The critical coupling of a confined well on the line

(a) A particle on the line is kept in |x| < 1, with ψ = 0 at |x| = 1. It has H = p² − λv, with ħ = 1 and v = 1 − |x|. Enclose the coupling λ₁ above which it has a negative level.
(b) As in (a), with v = 1 − x².
(c) As in (a), with v = 1 − |x|³.

Bounds are rounded outwards (lower ones down, upper ones up), and β is rounded up. Gaps and percentages come from the rounded numbers as printed.

(a) The lowest state f is even, so work on 0 < x < 1. The wall sets f(1) = 0. Let G invert f ↦ −f″; here Gxⁿ = (1 − xⁿ⁺²)/((n + 1)(n + 2)). Then 1/λ₁ is the top eigenvalue of the positive Birman–Schwinger operator K = Gv. The trace of K is (Gv)(0) = 1/2 − 1/6 = 1/3, so λ₁ ≥ 3.

For f > 0 and g = Kf, −g″ = vf, so Barta's inequality and the Rayleigh quotient of g give inf f/g ≤ λ₁ ≤ ∫vfg/∫vg². Integrals use ∫xⁿ = 1/(n + 1) with the weight.

With f = 1 − x², vf = 1 − x − x² + x³ and g = (1/60)h, where h = 18 − 30x² + 10x³ + 5x⁴ − 3x⁵.
  (18 + 18x − 12x² − 2x³ + 3x⁴)(f/g − 10/3) = 40x² + 20x³/3 − 10x⁴ = 10x³(1 − x) + x²(40 − 10x/3) ≥ 0
  ∫vfh = 18 − 9 − 16 + 29/2 + 5 − 8 + 8/7 + 1 − 1/3 = 265/42
  ∫vh² = 324 − 162 − 360 + 360 + 144 − 298 + 508/7 + 60 − 35 + 1/2 + 39/11 − 3/4 = 33531/308
So λ₁ ≥ 10/3 > 3.33333 and λ₁ ≤ 60·(265/42)/(33531/308) < 3.47738.

By the trace, K's other eigenvalues are at most 1/3 − 33531/116600 ≤ 0.046 = β. This f has ∫vf² = 1 − 1/2 − 2/3 + 1/2 + 1/5 − 1/6 = 11/30, and Temple's inequality for K gives λ₁ ≥ (∫vfg − β∫vf²)/(∫vg² − β∫vfg) = (53/504 − 0.046·(11/30))/(11177/369600 − 0.046·(53/504)) > 3.47558.

So 3.47558 ≤ λ₁ ≤ 3.47738, a gap of 0.052% of λ₁ itself. Numerically (uncertified) λ₁ ≈ 3.476619. On the same scale the lower bounds 3.00000, 3.33333 and 3.47558 miss it by 14%, 4.1% and 0.030%, and the upper by 0.022%.

(b) The trace of K is (Gv)(0) = 1/2 − 1/12 = 5/12, so λ₁ ≥ 12/5 = 2.4.

With f = 1 − x², vf = 1 − 2x² + x⁴ and g = (1/30)h, where h = 11 − 15x² + 5x⁴ − x⁶.
  (11 − 4x² + x⁴)(f/g − 30/11) = 120x²/11 − 30x⁴/11 = x²(120/11 − 30x²/11) ≥ 0
  ∫vfh = 11 − 37/3 + 46/5 − 26/7 + 7/9 − 1/11 = 16768/3465
  ∫vh² = 121 − 451/3 + 133 − 507/7 + 227/9 − 65/11 + 11/13 − 1/15 = 2312192/45045
So λ₁ ≥ 30/11 > 2.72727 and λ₁ ≤ 30·(16768/3465)/(2312192/45045) = 25545/9032 < 2.82828.

By the trace, K's other eigenvalues are at most 5/12 − 9032/25545 ≤ 0.064 = β. This f has ∫vf² = 1 − 1 + 3/5 − 1/7 = 16/35, and Temple's inequality for K gives λ₁ ≥ (∫vfg − β∫vf²)/(∫vg² − β∫vfg) = (8384/51975 − 0.064·(16/35))/(578048/10135125 − 0.064·(8384/51975)) > 2.82701.

So 2.82701 ≤ λ₁ ≤ 2.82828, a gap of 0.045% of λ₁ itself. Numerically (uncertified) λ₁ ≈ 2.827763. On the same scale the lower bounds 2.40000, 2.72727 and 2.82701 miss it by 15%, 3.6% and 0.027%, and the upper by 0.018%.

(c) The trace of K is (Gv)(0) = 1/2 − 1/20 = 9/20, so λ₁ ≥ 20/9 > 2.22222.

With f = 1 − x², vf = 1 − x² − x³ + x⁵ and g = (1/420)h, where h = 164 − 210x² + 35x⁴ + 21x⁵ − 10x⁷.
  (164 + 164x − 46x² − 46x³ − 11x⁴ + 10x⁵ + 10x⁶)(f/g − 105/41) = 4830x²/41 + 4830x³/41 + 1155x⁴/41 − 1050x⁵/41 − 1050x⁶/41 = x³(1 − x)(945/41 + 2100x/41 + 1050x²/41) + 3885x³/41 + 4830x²/41 ≥ 0
  ∫vfh = 164 − 374/3 − 41 + 49 + 395/6 − 5 − 69/2 − 7/3 + 9/2 + 31/11 − 10/13 = 66823/858
  ∫vh² = 26896 − 22960 − 6724 + 11116 + 12628 − 2100 − 8460 − 5663/9 + 2037 + 12541/11 − 1925/12 − 6090/13 − 63/2 + 160/3 + 105/4 − 50/9 = 15904126/1287
So λ₁ ≥ 105/41 > 2.56097 and λ₁ ≤ 420·(66823/858)/(15904126/1287) < 2.64702.

By the trace, K's other eigenvalues are at most 9/20 − 1136009/3007035 ≤ 0.073 = β. This f has ∫vf² = 1 − 2/3 − 1/4 + 1/5 + 1/3 − 1/8 = 59/120, and Temple's inequality for K gives λ₁ ≥ (∫vfg − β∫vf²)/(∫vg² − β∫vfg) = (66823/360360 − 0.073·(59/120))/(162287/2316600 − 0.073·(66823/360360)) > 2.64595.

So 2.64595 ≤ λ₁ ≤ 2.64702, a gap of 0.040% of λ₁ itself. Numerically (uncertified) λ₁ ≈ 2.646588. On the same scale the lower bounds 2.22222, 2.56097 and 2.64595 miss it by 16%, 3.2% and 0.024%, and the upper by 0.016%.